Temple and Schur bounds for Fe₄ as a square with coupled diagonals

All 4 sites are Fe³⁺ (s = 5/2). H = Σ J Sᵢ·Sⱼ over 6 bonds (model values, cm⁻¹):
J = 20 on 1–3, 2–4
J = 11 on 2–3
J = 10 on 1–2, 1–4, 3–4
Bound E(S), the lowest energy of total spin S, and find the ground state's spin.

Bounds are rounded outwards (lower ones down, upper ones up), and the squared elements w and the terms of Schur's sum are rounded up. Errors and differences come from the printed numbers.

With S(…) summing spins, H is H₀ = 20 S₁·S₃ + 20 S₂·S₄ + 10 S(1,3)·S(2,4) plus V = S₂·S₃. If S(1,3) and S(2,4) have spins a and b, H₀ has Kambe's levels ε = 5 a(a+1) + 5 b(b+1) + 5 S(S+1) − 350. Also S₂·S₃ ≥ −(5/2)×(5/2 + 1) = −8.75.

By Weyl, a sector's nth level is at least its nth ε − 8.75; ρ is this bound for n = 2. Its first Kambe state has ⟨H⟩ = η ≥ E, where each bond of V adds J × projection factors × the dot product of the groups it joins. V's squared elements w to other states follow from 6j symbols, and only nonzero ones are listed. Temple gives E ≥ η − Σw/(ρ − η) if η < ρ. The Schur complement gives E ≥ L if L < ρ and Σ w/(ε − 8.75 − L) ≤ η − L.

S = 0, 6 multiplets: (a, b) = (0, 0) at ε = −350, (1, 1) at −330, (2, 2) at −290, (3, 3) at −230, …
  η = −350 + 0 = −350, and ρ = −338.75.
  To (1, 1) at −330: w < 25.53
  Temple: E ≥ −350 − 25.53/11.25 ≥ −352.27.
  Schur: L = −351.94 works, as 25.53/13.19 ≤ 1.936 ≤ 1.94.

S = 1, 15 multiplets: (a, b) = (0, 1) at ε = −330, (1, 0) at −330, (1, 1) at −320, (1, 2) at −300, …
  η = −330 + 0 = −330. The lowest ε is degenerate, so Weyl's E ≥ −338.75 stands.

Diagonalization certifies −351.24729 ≤ E(0) ≤ −351.24728. Errors from that upper end, relative to η − E ≈ −350 + 351.24728 = 1.24728, with Schur and Ritz keeping the lowest Kambe states exactly:
  Weyl: ≥ −358.75 (602%)
  Temple: ≥ −352.27 (82%)
  1 state: ≥ −351.94 (56%), ≤ −350 (100%)
  2 states: ≥ −351.2496 (0.19%), ≤ −351.231 (1.3%)
  3 states: ≥ −351.24729 (<0.01%), ≤ −351.24725 (<0.01%)

For other spins Weyl gives E(2) ≥ −308.75 from (1, 1), E(3) ≥ −258.75 from (1, 2), E(4) ≥ −198.75 from (2, 2), and no less for the rest. So S = 0 is lowest, by between −338.75 + 351.24728 = 12.49728 and −330 + 351.24729 = 21.24729 cm⁻¹.